Weighted clusters for the spin-1/2 Heisenberg model on a modulated triangular lattice, J = (1, −0.8, 0.4)

Spins 1/2 sit on an infinite triangular lattice with a periodic pattern of couplings. Its 2D cell has four sites (A1 to A3, B), and B(1,−1) is B shifted by (1,−1) cells. Each cell's twelve bonds form three symmetry classes:
class 1, J₁ = 1: A1–B, A2–B(1,−1), A3–B (making three-arm stars)
class 2, J₂ = −0.8: A1–A2, A1–A2(0,1), A1–A3(1,0), A1–A3(0,1), A2–A3, A2–A3(1,0) (making a connected net)
class 3, J₃ = 0.4: A1–B(1,0), A2–B, A3–B(0,−1) (making three-arm stars)
H = Σ J Sᵢ·Sⱼ counts each bond once, with ħ = 1. Bound the ground-state energy per site, e.

Bounds are rounded outwards (lower ones down, upper ones up). Gaps and percentages come from the printed numbers.

Let c₁, c₂, c₃ be the means of ⟨S·S⟩ over each class. Then e = 0.75 c₁ − 1.2 c₂ + 0.3 c₃. Adding angular momenta shows −c₂ ≥ −1/4 on a bond, 3c₁ + c₃ ≥ −3/2 on a four-arm star (B, A1, A2, A3, A2(−1,1)) and 3c₁ + 3c₃ ≥ −2 on a six-arm star (B, A1, A2, A3, A1(−1,0), A3(0,1), A2(−1,1)). Multiplying by 1.2, 0.225 and 0.025 and summing gives e ≥ −0.6875.

Any state bounds e from above. These repeat a unit along the given cell vectors, perhaps with commuting or disjoint gates on top, so that interval arithmetic can evaluate them on the infinite lattice.
optimized unit | repeated by | e ≤
four unentangled spins | (1,0) (0,1) | −0.5625 + 10⁻⁶
four spins with 12 commuting gates exp(−iθSᶻSᶻ), one a bond, in local axes | (1,0) (0,1) | −0.6289
one 16-site cluster | (2,−2) (1,1) | −0.6232
one 16-site cluster joined by four 4-site gates | (2,−2) (1,1) | −0.6332

For Anderson's cluster bound, spread one cell's total couplings, 3 for c₁, −4.8 for c₂ and 1.2 for c₃, over the matching terms in a cluster, to make an operator W. Averaged over its symmetry copies, ⟨W⟩ = 4e in the ground state, so e ≥ λ/4 for its lowest eigenvalue λ. The weights can be tuned, and other terms added with weights that cancel over equivalent places, since neither changes that average. These are five of 46 clusters tried with tuned weights, each the best trade-off of bound and simplicity in its size range, except III, picked as a weaker contrast:
I, A1 with three of its six neighbours and one further site: A1, B(1,0), A1(1,0), A2(0,1), A3(1,0)
II, a triangle with five of its nine neighbours: A1, A2, B, A3, A3(0,1), A1(−1,0), A2(−1,1), A3(1,0)
III, a class-2 triangle with six of its nine neighbours: A1, A2, A3(1,0), B, B(1,0), B(1,−1), A1(0,−1), A2(1,0), A3(0,1)
IV, B with its six neighbours and four further sites: B, A1(−1,0), A1, A2, A3(0,1), A3, A2(−1,1), A2(−1,0), A3(−1,1), A2(0,1), A3(1,0)
V, B with its six neighbours and six further sites: B, A1, A3, A2(−1,1), A2, A1(−1,0), A3(0,1), A1(0,−1), A2(−1,0), A2(0,1), A3(1,0), A1(−1,1), A3(−1,1)

The table has certified lower bounds on e, with the number of free weights in brackets. The gap is from a row's best bound to the best trial state's energy, relative to that energy's magnitude, 0.6332.
cluster | sites | bonds by class | equal weights | tuned weights | added pair terms | added four-site terms | gap | seconds
I | 5 | 3+2+1 | −0.6943 | −0.6942 (1) | −0.6942 (2) | −0.6942 (3) | 9.6% | <0.1
II | 8 | 3+8+3 | −0.6589 | −0.6527 (11) | −0.6526 (18) | −0.6526 (101) | 3.1% | 0.4
III | 9 | 3+6+6 | −0.7523 | −0.7449 (2) | −0.7410 (3) | −0.7401 (9) | 17% | 0.2
IV | 11 | 3+14+3 | −0.6564 | −0.6469 (8) | −0.6469 (19) | not run | 2.2% | 0.4
V | 13 | 3+18+3 | −0.6556 | −0.6456 (2) | −0.6456 (5) | −0.6455 (14) | 1.9% | 3
On V, tuned weights close 45% of the gap from −0.6556, added pair terms none and added four-site terms 0.45%. The 8 sites of II beat the 9 of III by 0.0875.

Number the sites of IV from 1 to 11. Each row's terms share its weight evenly.
for | terms | equal weight | mean in a ground state of that W | tuned weight
c₁ | 1–3 | 1 | −0.372 | 1.1
c₁ | 1–6, 1–7 | 2 | −0.385 | 1.9
c₂ | 2–6, 2–7 | −24/35 | 0.244 | −0.2
c₂ | 2–8, 2–9 | −24/35 | 0.247 | 0.4
c₂ | 3–4, 3–5 | −24/35 | 0.245 | −0.2
c₂ | 3–10, 3–11 | −24/35 | 0.235 | −2.7
c₂ | 4–6, 5–7 | −24/35 | 0.244 | 0.2
c₂ | 4–11, 5–10 | −24/35 | 0.247 | 0.4
c₂ | 6–8, 7–9 | −24/35 | 0.233 | −2.7
c₃ | 1–2 | 0.4 | −0.265 | 0.4
c₃ | 1–4, 1–5 | 0.8 | −0.269 | 0.8
Equal weights let c₂ be 0.233 on 6–8 but 0.247 on the equivalent 2–8. Tuning gives these two terms the weights −1.4 and 0.20, and both means become 0.240 in a mixture of the tuned W's lowest states. For total Sᶻ = 5/2, 7/2, 9/2, 11/2, W's lowest levels are −2.5877, −2.5877, −2.5877, −0.1500, and no other sector goes below the least of them. With these rounded weights, interval Cholesky factorization proves W ≥ −2.5878, so e ≥ −0.6470. The table's −0.6469 comes from a separate certificate, with the weights tuned to seven decimals.

The best lower bound is the table's entry for V with added four-site terms, whose certificate isn't printed. So −0.6455 ≤ e ≤ −0.6332, which is 0.0707 to 0.0830 below the unentangled state's −0.5625. Quantum Monte Carlo on 896 sites at temperature 1/40 gives an uncertified −0.6360 ± 0.0001, 77% of the way from the lower bound to the upper.
uncertified mean | optimum of cluster V | best trial state | difference × coefficient in e
c₁ | −0.3695 | −0.3607 | 0.0066
c₂ | 0.2391 | 0.2348 | 0.0052
c₃ | −0.2714 | −0.2700 | 0.0004
The last column adds up to 0.0122, which differs from cluster V's gap of 0.0123 owing to rounding.

Retuning cluster V, without added terms, at other values of J₂ gives these bounds, beside its uncertified means:
J₂ | e ≥ | c₁ | c₂ | c₃
−1.4 | −0.8627 | −0.36 | 0.24 | −0.28
−1.2 | −0.7900 | −0.36 | 0.24 | −0.28
−1 | −0.7176 | −0.36 | 0.24 | −0.28
−0.6 | −0.5742 | −0.38 | 0.24 | −0.27
−0.4 | −0.5036 | −0.38 | 0.23 | −0.26
0 | −0.3655 | −0.40 | 0.23 | −0.23
Used as a trial state at another J₂, the original ground state has energy e + (1.5 c₂)(J₂ + 0.8), which can't be below that row's bound. Since e ≤ −0.6332, J₂ = 0 gives c₂ ≥ (−0.3655 + 0.6332)/1.2 ≥ 0.223.